Necessary and sufficient conditions for the well e^(−r) + 2e^(−3r) to bind

In the continuum in three dimensions, H = −∇² − g v(r) (ħ = 1, mass ½), with v(r) = e^(−r) + 2e^(−3r). For angular momenta ℓ = 0, 1, 2, 3, 5, 7 and 12, bound the coupling at which the first bound state appears.

Bounds and their coefficients are rounded outwards (lower bounds down, sufficient couplings up). The table of lower bounds and the errors come from the printed numbers.

With t = ln r and λ = ℓ + ½, a sector binds exactly when some w(t), which stands for √r times the radial function, has ∫(w′² + λ²w²) dt < g∫q w² dt, where q = r²v. Hölder's inequality and the sharp Sobolev inequality on the line then require g^p I(p) ≥ C(2λ)^(2p−1), with I(p) = ∫q^p dt and C = p^p Γ(p)²/((p − 1)^(p−1) Γ(2p)) (Glaser–Martin–Grosse–Thirring). p = 1 is Bargmann's condition.

I(1) = ∫ [r e^(−r) + 2r e^(−3r)] dr = 1 + 2/9 = 11/9 ≈ 1.22222, so g ≥ 18λ/11
I(5/4) = ∫ r^(3/2) (e^(−r) + 2e^(−3r))^(5/4) dr ≈ 0.946574, so g ≥ 2.6942λ^(6/5)
I(3/2) = ∫ r²(e^(−r) + 2e^(−3r))^(3/2) dr ≈ 0.748775, so g ≥ 3.0970λ^(4/3)
I(2) = ∫ [r³e^(−2r) + 4r³e^(−4r) + 4r³e^(−6r)] dr = 3/8 + 3/32 + 1/54 = 421/864 ≈ 0.487269, so g ≥ 3.3083λ^(3/2)
I(3) = ∫ [r⁵e^(−3r) + 6r⁵e^(−5r) + 12r⁵e^(−7r) + 8r⁵e^(−9r)] dr = 40/243 + 144/3125 + 1440/117649 + 320/177147 ≈ 0.224735, so g ≥ 3.1760λ^(5/3)
I(4) = ∫ [r⁷e^(−4r) + 8r⁷e^(−6r) + 24r⁷e^(−8r) + 32r⁷e^(−10r) + 16r⁷e^(−12r)] dr = 315/4096 + 35/1458 + 945/131072 + 126/78125 + 35/186624 ≈ 0.109920, so g ≥ 2.9800λ^(7/4)
I(6) = ∫ [r¹¹e^(−6r) + 12r¹¹e^(−8r) + 60r¹¹e^(−10r) + 160r¹¹e^(−12r) + 240r¹¹e^(−14r) + 192r¹¹e^(−16r) + 64r¹¹e^(−18r)] dr ≈ 0.0286176, so g ≥ 2.6976λ^(11/6)
p → ∞ is Hardy's bound. q peaks at r ≈ 1.82, where dq/dr = (2r − r²)e^(−r) + (4r − 6r²)e^(−3r) vanishes, and q ≤ 0.56488 gives g ≥ 1.7702λ².

The resulting lower bounds on g are:
ℓ | p = 1 | 5/4 | 3/2 | 2 | 3 | 4 | 6 | ∞
0 | 0.818 | 1.172 | 1.2290 | 1.169 | 1.00 | 0.885 | 0.756 | 0.442
1 | 2.45 | 4.38 | 5.31 | 6.07 | 6.242 | 6.05 | 5.67 | 3.98
2 | 4.09 | 8.09 | 10.5 | 13.0 | 14.62 | 14.811 | 14.47 | 11.0
3 | 5.72 | 12.1 | 16.4 | 21.6 | 25.6 | 26.68 | 26.81 | 21.6
5 | 9.00 | 20.8 | 30.0 | 42.6 | 54.4 | 58.8 | 61.41 | 53.5
7 | 12.2 | 30.2 | 45.4 | 67.9 | 91.2 | 101.2 | 108.4 | 99.5
12 | 20.4 | 55.8 | 89.8 | 146 | 213 | 247 | 276 | 276

As v never rises, the s wave also needs √g ∫√v dr ≥ π/2 (Calogero–Cohn), and ∫√v dr ≈ 2.33013 gives g ≥ 0.45. Martin's s-wave condition is g² ∫v dr ∫r²v dr ≥ 1. Here ∫v dr = 1 + 2/3 = 5/3 ≈ 1.66667 and ∫r²v dr = 2 + 4/27 = 58/27 ≈ 2.14815, so g ≥ 0.52.

Any trial w gives a sufficient coupling, the left side's integral over the right's. Calogero's has a kink at r = R, and the Sobolev optimizers are smooth.
ℓ = 0: √min(r/R, R/r) with R = 1.5 gives 1/0.68230, or 1.47. √sech(ln(r/1.4)) gives (3π/8)/0.950255, or 1.2398.
ℓ = 1: min(r/R, R/r)^(3/2) with R = 1.7 gives 3/0.33417, or 8.98. sech²(3 ln(r/1.5)/4) gives (24/5)/0.758752, or 6.327.
ℓ = 2: min(r/R, R/r)^(5/2) with R = 1.7 gives 5/0.21487, or 23.3. sech³(5 ln(r/1.6)/6) gives (64/7)/0.614264, or 14.885.
ℓ = 3: min(r/R, R/r)^(7/2) with R = 1.8 gives 7/0.15711, or 44.6. sech⁵(7 ln(r/1.6)/10) gives (512/33)/0.572968, or 27.08.
ℓ = 5: min(r/R, R/r)^(11/2) with R = 1.8 gives 11/0.101566, or 108.4. sech⁸(11 ln(r/1.7)/16) gives (32768/1105)/0.478549, or 61.97.
ℓ = 7: min(r/R, R/r)^(15/2) with R = 1.8 gives 15/0.074862, or 201. sech⁸(15 ln(r/1.7)/16) gives (98304/2431)/0.364898, or 110.820.
ℓ = 12: min(r/R, R/r)^(25/2) with R = 1.9 gives 25/0.045023, or 556. sech⁸(25 ln(r/1.8)/16) gives (163840/2431)/0.225906, or 298.4.

A validated node count gives the true thresholds, and relative errors are measured from the middle of its interval. The table has them for the better upper bound and for the best finite p above. Its last columns share out the latter's loss, unless that is negligible, between the two inequalities, in the true state (uncertified).
ℓ | between | upper bound's error | p | its error | Hölder's share | Sobolev's
0 | 1.23765 and 1.23766 | 0.17% | 3/2 | 0.70% | 83% | 17%
1 | 6.2966 and 6.2967 | 0.48% | 3 | 0.87% | 69% | 31%
2 | 14.8623 and 14.8624 | 0.15% | 4 | 0.35% | 72% | 28%
3 | 26.957 and 26.958 | 0.45% | 6 | 0.55% | 59% | 41%
5 | 61.759 and 61.760 | 0.34% | 6 | 0.57% | 58% | 42%
7 | 110.719 and 110.720 | 0.091% | 6 | 2.1% | 53% | 47%
12 | 295.07 and 295.08 | 1.1% | 6 | 6.5% | 53% | 47%